Rydberg blockade on a 14-site patch of the Lieb lattice, at detuning Δ = 0

14 atoms sit on a square grid of spacing 1 (dots are empty):
  .  .  .  1  .
  .  2  3  4  5
  .  6  .  7  .
  8  9 10 11 12
  . 13  . 14  .
A radius of 1.6 blockades 27 pairs. No such pair may be doubly excited. In units of half the Rabi frequency, H = −Σ σˣᵢ − Δk on the allowed configurations, where k counts excited atoms and Δ = 0. Bound the lowest energy E₀.

Bounds, including those on Hψ/ψ, ⟨k⟩ and the cliques' levels, are rounded outwards (lower ones down, upper ones up). Widths come from the printed bounds.

Keeping the blockade only inside the cliques {1,4,5}, {2,3,6}, {7,10}, {8,9,13}, {11,12,14} enlarges the space, which can only lower the energy. Each clique is then a superatom whose drive grows as √size, with lowest level −√3 > −1.733 and −√2 > −1.415, so E₀ ≥ −4×1.733 − 1.415 = −8.347.

Off-diagonal elements are ≤ 0, so E₀ ≥ min Hψ/ψ for any ψ > 0 (Barta). The N(k) configurations with k excitations leave at most F(k) atoms free to be excited. Take ψ = 0.6ᵏ. Then Hψ/ψ (last column) is lowest for an excited set that leaves the most free:
k | N | such a set | its free atoms | F | −k/0.6 − 0.6F ≥
0 | 1 | {} | {1…14} | 14 | −8.4
1 | 14 | {2} | {1,4,5,7…14} | 11 | −8.27
2 | 64 | {1,2} | {7…14} | 8 | −8.14
3 | 114 | {1,2,8} | {7,10,11,12,14} | 5 | −8
4 | 71 | {1,2,7,14} | {8,9,13} | 3 | −8.47
5 | 8 | {1,2,7,8,14} | {} | 0 | −8.34
So this ψ gives E₀ ≥ −8.47. From above, ψ = 0.55ᵏ weights the rows by N×0.3025ᵏ ≈ 1, 4.24, 5.86, 3.16, 0.595, 0.0203. The unrounded weights give ⟨k⟩ ≥ 1.876, so E₀ ≤ −(2/0.55)⟨k⟩ ≤ −6.82.

Now let ψ be any function of k. Barta gives E₀ ≥ −8.18 if every ratio r(k) = ψ(k+1)/ψ(k) has F(k)r(k) ≤ 8.18 − k/r(k−1). Rounding each down:
  r(0) = 8.18/14 → 0.5842
  r(1) = (8.18 − 1/0.5842)/11 → 0.588
  r(2) = (8.18 − 2/0.588)/8 → 0.5973
  r(3) = (8.18 − 3/0.5973)/5 → 0.6314
  r(4) = (8.18 − 4/0.6314)/3 → 0.6149
and finally 8.18 − 5/0.6149 ≈ 0.049 ≥ 0. This is a tridiagonal eigenproblem with squared off-diagonals (k+1)F(k) = 14, 22, 24, 20, 15. Rayleigh's upper bound replaces F(k) by its mean (k+1)N(k+1)/N(k), giving 14, 2²×64/14 ≈ 18.3, 3²×114/64 ≈ 16.0, 4²×71/114 ≈ 9.96, 5²×8/71 ≈ 2.82.

Or each excited atom brings its own factor:
atoms | neighbours | factor | true occupation ≈
2 | 2: {3,6} | 0.61 | 0.32
1, 8 | 1: {3,4,5} | 0.65 | 0.18
5, 13 | 5: {1,4,7} | 0.56 | 0.17
12, 14 | 12: {7,11,14} | 0.65 | 0.17
4, 9 | 4: {1,3,5,7} | 0.51 | 0.10
11 | 11: {7,10,12,14} | 0.38 | 0.10
3, 6 | 3: {1,2,4,6,7} | 0.56 | 0.07
7, 10 | 7: {3,4,5,10,11,12} | 0.65 | 0.09
Of the 272 configurations, none is worse than the first of these three:
  {2,4,8,10,12} excited, none free: −1/0.61 − 1/0.51 − 3/0.65 ≥ −8.216
  {2,4,9,11} excited, none free: −1/0.61 − 2/0.51 − 1/0.38 ≥ −8.193
  {3,5,8,10,12} excited, none free: −2/0.56 − 3/0.65 ≥ −8.187
So E₀ ≥ −8.216, against −8.47 with one factor.

Barta's and Rayleigh's bounds, each optimized separately, with parameters counted after symmetry and widths relative to the 6.9714 that driving provably gains:
  ψ(k), from the two tridiagonal eigenvalues (5 parameters): [−8.1781, −6.8420], 19%
  a factor per excited atom (8 parameters): [−8.1721, −6.9338], 18%
  × a function of k (12 parameters): [−7.6805, −6.9400], 11%
  × a factor per free atom (17 parameters): [−7.0780, −6.9697], 1.6%
  × pair factors at distance 2 in the blockade graph (31 parameters): [−7.0560, −6.9700], 1.2%
  eigenvector (all 272 configurations): [−6.9715, −6.9714]

Elsewhere ψ(k) gives [−3.02, −2.83] at Δ = −4, [−14.64, −12.14] at Δ = 2 and [−100.75, −100.14] at Δ = 20. For large Δ the ends approach −5Δ − 15/Δ and −5Δ − 2.82/Δ.